Carrying a lower bound's operators from one geometry to the next: two C–C π bonds and one lone pair of fluoroacetylene with its C1–C2 bond stretched to 1.65 Å

Fluoroacetylene (C₂HF, SMILES C#CF, with its heavy atoms numbered from the left), with its C1–C2 bond stretched from 1.19 to 1.65 Å. It lies along z. We keep 6 electrons in 5 atom-centred combinations of RHF/cc-pVDZ orbitals, and freeze the other 16. They are 1 = px(F), 2 = px(C1), 3 = px(C2), 4 = py(C1), 5 = py(C2).

Let a_p and b_p remove an up and a down electron from orbital p, and E_pq = a_p†a_q + b_p†b_q. Then H = Σ h_pq E_pq + ½ Σ (pq|rs) (E_pq E_rs − δ_qr E_ps) is defined by these rounded integrals, with h_pq = h_qp and (pq|rs) = (qp|rs) = (rs|pq). Any others are set to zero. That can drop small repulsion integrals, apart from their mean field, which we add to h. With that and the rounding, this H is only a model of the active space. Energies are in millihartree.
h11 = −2621, h22 = −1846, h33 = −2178, h44 = −1869, h55 = −2156, h12 = 4, h13 = −117, h23 = −43, h45 = −37
(11|11) = 931, (11|22) = 178, (11|33) = 356, (11|44) = 189, (11|55) = 362, (22|22) = 576, (22|33) = 291, (22|44) = 514, (22|55) = 284, (33|33) = 612, (33|44) = 286, (33|55) = 544, (44|44) = 566, (44|55) = 291, (55|55) = 601
(13|13) = 4, (15|15) = 2, (23|23) = 5, (24|24) = 29, (35|35) = 31, (45|45) = 5
(11|12) = 7, (11|13) = −9, (11|23) = −11, (11|45) = −23, (22|12) = 6, (22|13) = −6, (22|23) = −13, (22|45) = −9, (33|12) = −2, (33|23) = −15, (33|45) = −12, (44|12) = 6, (44|13) = −6, (44|23) = −11, (44|45) = −10, (55|23) = −13, (55|45) = −13
(23|45) = 3, (24|35) = 3

E₀ is the lowest energy of this finite-basis H for 6 electrons with total spin 0. ⟨H⟩ is linear in the moments γ_pq = ⟨E_pq⟩ and Γ(pq|rs) = ⟨E_pq E_rs⟩ − δ_qr γ_ps, the spin-free one- and two-electron reduced density matrices (RDMs). As H is real, we can take the state to be real, with γ_pq = γ_qp and Γ(pq|rs) = Γ(rs|pq) = Γ(qp|sr). Minimizing ⟨H⟩ over all values of the moments that meet a chosen set of necessary conditions is a semidefinite program, and gives a lower bound (the variational 2-RDM method, or bootstrap).

Our operators are the excitations E_pq, the triplet excitations M_pq = √6 b_p†a_q, the singlet pairs S_pq = b_q a_p + b_p a_q, the triplet pairs T_pq = √6 a_q a_p, the hole pairs S† and T†, and c_p = √2 a_p and c†. The square roots only clear fractions. Averaging a state over all directions of its spin leaves γ and Γ unchanged, so we always do so, for trial states too. Then γ and Γ determine the averages of our operators' products. Normal ordering gives
⟨M_pq†M_rs⟩ = 3δ_pr γ_qs − Γ(qp|rs) − 2Γ(qs|rp)
⟨S_pq†S_rs⟩ = Γ(pr|qs) + Γ(ps|qr)
For holes, add 2δ_pq w_rs + 2δ_rs w_pq − δ_ps w_rq − δ_rq w_ps to each Γ(pq|rs), where w = δ − γ.

The N-representability conditions that we impose are:
- Sum rules, two for the number of electrons and one for the total spin: Σ γ_pp = 6, Σ_r Γ(pq|rr) = 5γ_pq and Σ_r Γ(pr|rq) = −γ_pq.
- Box bounds: 0 ≤ γ_pp ≤ 2, 0 ≤ Γ(pp|qq) ≤ 4, and any other γ is within ±1 and Γ within ±2.
- ⟨A†A⟩ ≥ 0 for each single operator A above.
- The square O†O has ⟨O†O⟩ ≥ 0 for every real combination O of the operators in a chosen basis, so that their moment matrix ⟨A†B⟩ is positive semidefinite. It has a block for each type of operator, and the constant 1 counts as type E. Complete blocks give the P (S, T), Q (S†, T†) and G (E, M) conditions.

This H is small enough to diagonalize, so we do that first. To make a trial state, we take the main kets of the exact lowest state, and optimize and round their amplitudes. This trial state, which we don't normalize, gives an upper bound. In its kets, pq creates the singlet pair a_p†b_q† + a_q†b_p†, and pp creates a_p†b_p†.
ψ = 50|11 23 45⟩ + 32|11 23 44⟩ + 31|11 22 45⟩ + 29|11 22 55⟩ + 29|11 33 44⟩ + 21|11 23 55⟩ + 20|11 33 45⟩ + 12|11 22 44⟩ − 12|12 33 45⟩ − 9|12 33 44⟩ + 9|13 22 45⟩ + 8|11 24 35⟩ + 8|13 22 55⟩ + 6|11 33 55⟩ − 5|12 33 55⟩ + 4|13 22 44⟩ − 3|11 44 55⟩ − 2|15 24 33⟩ + |22 33 45⟩
Its energy is U ≈ −8300.643, and its correlation energy, counted from the determinant of its most occupied natural orbitals, is 111. The orbitals hold 1.93, 1.10, 0.97, 1.07 and 0.93 electrons. By the gap we mean U minus the lower bound, and by a gain or loss a rise or fall of the lower bound. We also solve with complete blocks beforehand, and use that bound and E₀ to judge our progress and decide when to stop.

We start from 10 operators, and add 34 by a quick search that, after each solve, takes the candidate with the highest estimated gain per operator. That gives this basis:
Complete blocks: T†
Block E: all but the constant, E12, E14, E21, E31, E32, E41, E42, E43, E51, E52 and E53
Block M: M11, M12, M22, M23, M35, M42, M43, M45, M52, M54, M55
Block S: S11, S13, S22, S23, S33, S45, S55
Block S†: S22†, S44†
The bound is then −8345.9.

At each step we look for single operators or small groups that would rule out the current minimizer, and shortlist them, mainly by cheap estimates that use ψ. We try each candidate by solving again, and keep the one that raises the bound most per operator. Those that we show or work through are picked afterwards: the winner, and a sample that favours large gains and violations. Choices are made before rounding, and ties or very near ties are broken arbitrarily. Gains, losses and computed bounds follow from the rounded gaps, so a very small gain or loss shows as zero. Moments, matrix entries, weights and other diagnostics are each rounded from unrounded values, so they can disagree in the last digits, or show as zero when small. Numbers are computed in floating point unless they are called proved. Proved bounds are rounded outwards, and the windows between them come from the printed numbers, as do percentages. By the minimizer we mean the optimal moments, taken near their analytic centre if they aren't unique.

In tables, O combines the new operators, and perhaps some already in the basis, so that its square has a negative average at the minimizer.

Steps 1 to 12, showing only what we keep:
step | gap | add | O | ⟨O†O⟩ | in ψ | gain
1 | 45.3 | E32 | E22 + 0.6 E32 − 0.5 E11 − 0.5 E55 | −0.17 | 0.18 | 11.7
2 | 33.6 | E42 | E24 + 0.8 E42 − 0.7 E25 | −0.55 | 0.36 | 6.4
3 | 27.24 | M31 | M12 − 0.6 M31 | −1.6 | 1.1 | 3.90
4 | 23.34 | M32 | M12 + 0.9 M32 + 0.7 M22 − 0.6 M23 − 0.5 M45 | −0.68 | 0.17 | 3.13
5 | 20.21 | E53 | E15 + 0.7 E53 + 0.5 E35 | −0.32 | 0.24 | 2.20
6 | 18.01 | E51 | E42 + E53 − 0.3 E51 | −0.059 | 0.010 | 1.45
7 | 16.56 | S44 | S44 + 0.9 S22 − 0.6 S23 − 0.5 S45 | −0.58 | 0.22 | 1.49
8 | 15.07 | M13 | M13 − 0.9 M11 − 0.4 M31 | −0.37 | 0.21 | 1.08
9 | 13.99 | E43, E52 | E42 − 0.6 E43 + 0.5 E24 + 0.5 E52 | −0.18 | 0.15 | 2.26
10 | 11.73 | M33 | M13 + 0.7 M12 + 0.6 M33 + 0.4 M23 + 0.1 M45 | −0.041 | 0.015 | 0.64
11 | 11.09 | E21 | E22 − 0.4 E55 − 0.35 E11 − 0.26 E23 + 0.26 E32 + 0.19 E21 | −0.0015 | 0.015 | 0.57
12 | 10.52 | M21 | M12 + 0.4 M21 + 0.3 M31 + 0.3 M32 | −0.16 | 0.11 | 0.45

With 13 operators added, the gap is 10.07. We stop here, and accept this gap against the 7.30 that complete blocks would leave. We try removing each operator in turn, and drop 11 that add little. We keep these, with a gap of 10.36:
Block E: all but the constant, E12, E14, E31 and E41
Block M: M11, M12, M13, M21, M23, M31, M32, M33, M45, M54, M55
Block S: S22, S23, S33, S44, S45, S55
Block T†: all but T12† and T13†

The dual solution is a certificate: it writes ⟨H⟩ as the bound plus nonnegative terms, such as weighted squares. A term's slack is its value in ψ, so the slacks add up to the gap and show where the bound, or ψ, falls short. In a tight certificate, an operator's square can therefore have a large weight only if the operator nearly annihilates ψ. A certificate's split into squares isn't unique, so squares that we quote in different places can come from different splits.

The sum-of-squares certificate for the conditions that we chose, rounded to rational numbers and verified in exact arithmetic, proves E₀ ≥ −8311.01. These are some of its main squares:
weight | operator | slack
123 | E44 + 0.65 E22 − 0.54 E33 − 0.44 E11 + … | 2.4
62 | E22 − 0.49 E55 − 0.42 E33 − 0.41 E23 + … | 1.4
36 | M11 + 0.43 M23 + 0.4 M45 + 0.35 M33 + … | 0.1
32 | E42 + 0.45 E53 + 0.32 E24 − 0.32 E43 + … | 0.8
To see why E44 and E11 go together, note that E44|11 23 45⟩ = 0.5 E11|11 23 45⟩. So this ket of ψ is annihilated by E44 − 0.5 E11. Its square averages to 0.32 in ψ, against 1.4 for E44 alone.
Note that M23|11 33 45⟩ = −M33|11 23 45⟩. These kets have amplitudes 20 and 50 in ψ, so they cancel in M23 + 0.4 M33. Its square averages to 0.18 in ψ, against 0.72 for M23 alone.

With the trial state, we have proved −8311.01 ≤ E₀ ≤ −8300.64, a window of 10.37, or 9.3% of ψ's correlation energy. Our earlier diagonalization gave E₀ ≈ −8301.47, so the lower bound is off by 9.54 and the upper by 0.83.

The next geometry: two C–C π bonds and one lone pair of fluoroacetylene with its C1–C2 bond stretched to 2.00 Å. We number each geometry's orbitals to match the last as well as we can, by their names, integrals and mean-field density, and carry each operator over by those numbers. H now has these integrals:
h11 = −2537, h22 = −1794, h33 = −2020, h44 = −1815, h55 = −2003, h12 = −1, h13 = −116, h23 = −4, h45 = 7
(11|11) = 931, (11|22) = 160, (11|33) = 354, (11|44) = 170, (11|55) = 367, (22|22) = 556, (22|33) = 250, (22|44) = 496, (22|55) = 245, (33|33) = 601, (33|44) = 247, (33|55) = 532, (44|44) = 547, (44|55) = 250, (55|55) = 584
(13|13) = 4, (15|15) = 2, (23|23) = 4, (24|24) = 27, (35|35) = 30, (45|45) = 4
(11|12) = 6, (11|13) = −9, (11|23) = −10, (11|45) = −24, (22|12) = 6, (22|13) = −5, (22|23) = −12, (22|45) = −7, (33|12) = −2, (33|23) = −17, (33|45) = −13, (44|12) = 5, (44|13) = −5, (44|23) = −11, (44|45) = −9, (55|23) = −14, (55|45) = −15
(23|45) = 3, (24|35) = 2

As before, we first diagonalize H, solve with complete blocks, and make a trial state:
ψ = 20|11 23 45⟩ + 16|11 23 44⟩ + 14|11 22 45⟩ + 9|11 33 44⟩ + 8|11 22 55⟩ + 5|11 24 35⟩ − 5|12 33 45⟩ + 4|11 22 44⟩ + 4|11 23 55⟩ + 4|11 33 45⟩ − 4|12 33 44⟩ + 4|13 22 45⟩ + 2|13 22 55⟩ + |13 22 44⟩ − |15 24 33⟩
Its energy is U ≈ −7866.336, and its correlation energy, counted from the determinant of its most occupied natural orbitals, is 141. The orbitals hold 1.93, 1.17, 0.91, 1.21 and 0.79 electrons, each rounded separately.

With the same 46 operators, the bound is −7891.01 and the gap is 24.67. This is what removing some of them would lose, for the last H and for this one:
operator | loss before | loss now
E43 | 2.90 | 1.18
M11 | 3.53 | 7.7
M21 | 0.58 | 1.93
M31 | 8.70 | 9.0
S23 | 1.39 | 0.33
T23† | 1.07 | 0.20

We add nothing here, and accept this gap against the 17.99 that complete blocks would leave. We try removing each operator in turn, and drop S22, S23, S44, T23† and T45†, which add little. The gap is then 25.13.

The sum-of-squares certificate for the conditions that we chose, rounded to rational numbers and verified in exact arithmetic, proves E₀ ≥ −7891.47. These are some of its main squares:
weight | operator | slack
109 | E44 − 0.68 E33 + 0.63 E22 − 0.5 E11 + … | 11.8
69 | M13 + 0.27 M33 − 0.11 M12 − 0.04 M32 + … | 0.6
55 | E22 − 0.71 E55 − 0.35 E33 − 0.29 E23 + … | 3.2
13 | T24† + 0.68 T25† + 0.53 T35† + 0.49 T34† + … | 1.9
Note that E44|11 23 45⟩ = 0.5 E11|11 23 45⟩. So this ket of ψ is annihilated by E44 − 0.5 E11. Its square averages to 0.31 in ψ, against 1.7 for E44 alone.
Note that M13|12 33 45⟩ = M33|11 23 45⟩. These kets have amplitudes −5 and 20 in ψ, so they cancel in M13 + 0.25 M33. Its square averages to 0.0079 in ψ, against 0.13 for M13 alone.

With the trial state, we have proved −7891.47 ≤ E₀ ≤ −7866.33, a window of 25.14, or 18% of ψ's correlation energy. Our earlier diagonalization gave E₀ ≈ −7868.97, so the lower bound is off by 22.50 and the upper by 2.64.

The next geometry: two C–C π bonds and one lone pair of fluoroacetylene with its C1–C2 bond stretched to 2.45 Å. H now has these integrals:
h11 = −2403, h22 = −1791, h33 = −1802, h44 = −1802, h55 = −1800, h12 = −6, h13 = −116, h23 = 14, h45 = 27
(11|11) = 931, (11|22) = 142, (11|33) = 356, (11|44) = 147, (11|55) = 381, (22|22) = 537, (22|33) = 209, (22|44) = 482, (22|55) = 205, (33|33) = 602, (33|44) = 208, (33|55) = 529, (44|44) = 532, (44|55) = 208, (55|55) = 577
(13|13) = 4, (15|15) = 4, (23|23) = 2, (24|24) = 26, (35|35) = 29, (45|45) = 3
(11|12) = 4, (11|13) = −11, (11|23) = −9, (11|45) = −22, (22|12) = 5, (22|13) = −4, (22|23) = −10, (22|45) = −5, (33|23) = −17, (33|45) = −14, (44|12) = 4, (44|13) = −4, (44|23) = −9, (44|45) = −6, (55|23) = −14, (55|45) = −16
(23|45) = 2

As before, we first diagonalize H, solve with complete blocks, and make a trial state:
ψ = 50|11 23 44⟩ + 42|11 22 45⟩ + 18|11 23 45⟩ + 14|11 22 44⟩ − 14|12 33 44⟩ + 13|13 22 45⟩ + 11|11 33 44⟩ + 9|11 22 55⟩ + 5|13 22 44⟩ − 4|12 33 45⟩ + 3|11 24 35⟩ + 3|13 22 55⟩ + 2|22 33 45⟩
Its energy is U ≈ −7475.448. The orbitals hold 1.89, 1.39, 0.71, 1.50 and 0.50 electrons, each rounded separately.

With the same 41 operators, the bound is −7502.66 and the gap is 27.21. This is what removing some of them would lose, for the last H and for this one:
operator | loss before | loss now
E25 | 1.81 | 1.07
E35 | 1.35 | 1.96
E52 | 1.80 | 1.07
E54 | 26.7 | 23.7
E55 | 112.2 | 101.2
M54 | 10.8 | 7.3
S33 | 6.1 | 10.0
T14† | 1.31 | 2.39
T24† | 7.9 | 5.4

Step 1. The gap is 27.21. We try 22 candidates, and show 8.
Slack in each block or other part of the certificate, leaving out any that rounds to zero: single operators 3.4, E 18.4, M 1.5, S 1.5, T† 2.4.
Terms with most slack, taking at most one from each block: the square of E33 − 0.95 E44 + 0.91 E55 − 0.9 E22 + … with weight 80 has 10; the square of T24† + 0.43 T25† + 0.41 T35† + 0.29 T34† + … with weight 10 has 2.3.
(a) The minimizer has Γ(25|25) = −0.68 (0.00 in ψ; coefficient 0 in ⟨H⟩), Γ(22|55) = 1.18 (0.89 in ψ), γ22 = 1.40, γ55 = 0.72 and Γ(25|52) = −0.21. For O = M25 − 0.6 M52,
⟨O†O⟩ = [3γ55 − 2Γ(22|55) − Γ(25|52)] + 0.36[3γ22 − 2Γ(22|55) − Γ(25|52)] + 3.6Γ(25|25) = 0.01 + 0.74 − 2.45 = −1.70, against 1.1 in ψ.
Adding M25 and M52 gains 0.20, though neither helps alone. The new minimizer satisfies this square mainly by moving Γ(25|25) from −0.68 to −0.04.
(b) The minimizer has Γ(22|45) = 0.55 (0.73 in ψ; coefficient −10 in ⟨H⟩, counting every term with this moment), γ44 = 1.38, γ45 = 0.46, Γ(22|44) = 1.74, Γ(24|42) = −0.96 and Γ(24|52) = −0.53. For O = M25 − 0.4 M24,
⟨O†O⟩ = [3γ55 − 2Γ(22|55) − Γ(25|52)] + 0.16[3γ44 − 2Γ(22|44) − Γ(24|42)] − 0.8[3γ45 − 2Γ(22|45) − Γ(24|52)] = 0.01 + 0.26 − 0.65 = −0.38, against 0.054 in ψ.
Adding M24 and M25 gains 0.74, though neither helps alone.
(c) The minimizer has Γ(24|24) = −0.36 (0.00 in ψ; coefficient 26 in ⟨H⟩), Γ(44|44) = 0.76 (1.02 in ψ) and Γ(22|22) = 0.80. For O = S22† + S44†,
⟨O†O⟩ = [4 − 4γ22 + 2Γ(22|22)] + [4 − 4γ44 + 2Γ(44|44)] + 4Γ(24|24) = 0.00 + 0.00 − 1.44 = −1.44, against 0.08 in ψ.
Adding S22† and S44† gains 7.31.
Gains from other candidates: M24, M25 and M52 → 0.83; S13 → 0.48; S22 → 0.23; S44 → 0.35; S22†, S44† and S55† → 7.44.
We keep S22† and S44†. The new certificate has S22† in the square of S22† + 0.39 S44†, with weight 17, and its cross terms with S22† supply all of the coefficient 26 of Γ(24|24) in ⟨H⟩.

Step 2. The gap is 19.90. We try 31 candidates.
Slack by part: single operators 3.0, E 11.0, M 1.1, S 1.2, S† 1.0, T† 2.6.
The off-diagonal moments that lower the minimizer's energy most, relative to ψ, are Γ(35|53) = −0.27 (−0.11 in ψ; coefficient 29 in ⟨H⟩), γ13 = 0.383 (0.369 in ψ; coefficient −232 in ⟨H⟩) and Γ(35|35) = −0.04 (0.00 in ψ; coefficient 29 in ⟨H⟩).
As a check, we then solve for each operator not yet in block E, with these gains: the constant → 0.00; E12 → 0.05; E14 → 0.23; E31 → 0.58; E41 → 0.00.
And for each not yet in block M: M14 → 0.00; M15 → 0.00; M22 → 0.06; M24 → 0.00; M25 → 0.00; M34 → 0.00; M35 → 0.00; M41 → 0.00; M42 → 0.00; M43 → 0.00; M44 → 0.06; M51 → 0.00; M52 → 0.00; M53 → 0.00.
And for each not yet in block S: S11 → 0.22; S12 → 0.00; S13 → 0.14; S14 → 0.00; S15 → 0.00; S22 → 0.01; S23 → 0.03; S24 → 0.00; S25 → 0.00; S34 → 0.00; S35 → 0.00; S44 → 0.23.
And for each not yet in block S†: S11† → 0.00; S12† → 0.00; S13† → 0.04; S14† → 0.00; S15† → 0.00; S23† → 0.29; S24† → 0.00; S25† → 0.00; S33† → 0.08; S34† → 0.00; S35† → 0.00; S45† → 0.20; S55† → 0.13.
The best of these is also the best of our candidates. We keep E31, which moves an electron from px(F) to px(C2). The new certificate has E31 in the square of E33 + 0.87 E13 + 0.6 E55 − 0.27 E31 + …, with weight 49.

Step 3. The gap is 19.32. We try 33 candidates, and show 7.
Terms with most slack: the square of E33 − 0.89 E44 + 0.89 E55 − 0.83 E22 + … with weight 83 has 9.7; the square of T24† + 0.38 T25† + 0.38 T35† + 0.29 T34† + … with weight 13 has 2.5.
Gains from some candidates: E12 → 0.11; M43 and M53 → 0.08; S13 → 0.33; S22 → 0.00; S23† → 0.30; S45† and S55† → 0.57; S55† → 0.11.
A larger group can help where its members can't. So when progress is slow, we may also add many of a block's operators at once, and repeatedly drop those that the certificate needs least. Of the groups along the way that are small enough for one step (never over 14) and keep over 15% of the gain that the pruning starts with, we take the one that gains most per operator. Blocks that are hardly violated or lack fewer than four operators are left out. A dash means that the operators added gain too little to be worth pruning, or that pruning left no such group.
block | lowest eigenvalue if complete | missing operators | gain from all | group left by pruning | its gain | per operator
E | −0.076 | 4 | 0.31 | – | – | –
M | −1.2 | 14 | 5.42 | M22, M41, M42, M43, M52 | 2.42 | 0.48
S | −0.68 | 12 | 5.26 | S13, S15, S34, S35 | 2.37 | 0.59
S† | −0.68 | 13 | 5.82 | S24†, S25†, S45† | 2.10 | 0.70
T | −0.0059 | 10 | 0.01 | – | – | –
T† | −0.089 | 4 | 0.03 | – | – | –
We keep S24†, S25† and S45†.

Step 4. The gap is 17.22. We try 27 candidates, and show 11.
(a) The minimizer has Γ(44|44) = 0.810 (1.02 in ψ), Γ(34|34) = −0.193 (0.00 in ψ; coefficient 0 in ⟨H⟩), γ33 = 0.74, γ44 = 1.398 and Γ(33|33) = 0.11. For O = S44† + 0.3 S33†,
⟨O†O⟩ = [4 − 4γ44 + 2Γ(44|44)] + 0.09[4 − 4γ33 + 2Γ(33|33)] + 1.2Γ(34|34) = 0.028 + 0.113 − 0.232 = −0.091, against 0.16 in ψ.
Adding S33† gains 0.02. The new minimizer satisfies this square mainly by moving Γ(34|34) from −0.19 to 0.02.
(b) The minimizer has Γ(35|35) = −0.066 (0.00 in ψ; coefficient 29 in ⟨H⟩), Γ(11|33) = 1.32, Γ(13|31) = −0.55, Γ(13|33) = 0.162, Γ(15|35) = 0.013, Γ(33|33) = 0.109 and Γ(55|55) = 0.040. For O = S33 + S55 − 0.4 S13,
⟨O†O⟩ = 2Γ(33|33) + 2Γ(55|55) + 0.16[Γ(11|33) + Γ(13|31)] + 4Γ(35|35) − 1.6Γ(13|33) − 1.6Γ(15|35) = 0.218 + 0.080 + 0.123 − 0.264 − 0.259 − 0.021 = −0.123, against 0.11 in ψ.
Adding S13 gains 0.53.
Gains from other candidates: E12 → 0.10; M22 → 0.05; S12 → 0.06; S22, S23 and S44 → 0.19; S44 → 0.08; S14† → 0.02; S23† → 0.25; S23† and S55† → 0.77; S55† → 0.40.
We keep S13, which takes a singlet pair from px(F) and px(C2). Note that S33|12 33 44⟩ = −2 S13|11 23 44⟩. These kets have amplitudes −14 and 50 in ψ, so they cancel in S33 − 0.56 S13. Its square averages to 0.087 in ψ, against 0.21 for S33 alone. The new certificate has S13 in the square of S55 + 0.93 S33 − 0.31 S13, with weight 6.9.

With 7 operators added, the gap is 16.69. We stop here, and accept this gap against the 12.21 that complete blocks would leave. We try removing each operator in turn, and drop E25, E34, E43, E52, M12, S45 and T14†, which add little. The gap is then 17.29.

The sum-of-squares certificate for the conditions that we chose, rounded to rational numbers and verified in exact arithmetic, proves E₀ ≥ −7492.74. These are some of its main squares:
weight | operator | slack
106 | E33 + 0.76 E55 − 0.56 E44 − 0.55 E22 + … | 7.9
85 | E13 − 0.53 E11 − 0.38 E55 + 0.32 E22 + … | 1.6
51 | T15† + 0.27 T35† − 0.03 T34† + … | 0.2
37 | E11 − 0.84 E22 − 0.64 E44 + 0.31 E31 + … | 1.1

With the trial state, we have proved −7492.74 ≤ E₀ ≤ −7475.44, a window of 17.30. Our earlier diagonalization gave E₀ ≈ −7477.07, so the lower bound is off by 15.67 and the upper by 1.63.

Here is a summary, with the gap that each H has if we give it the final basis, or complete blocks:
C1–C2 in Å | gap at first | added | dropped | kept | gap then | with the final basis | with complete blocks
1.65 | 45.3 | 13 | 11 | 46 | 10.36 | 21.52 | 7.30
2 | 24.67 | 0 | 5 | 41 | 25.13 | 24.07 | 17.99
2.45 | 27.21 | 7 | 7 | 41 | 17.29 | 17.29 | 12.21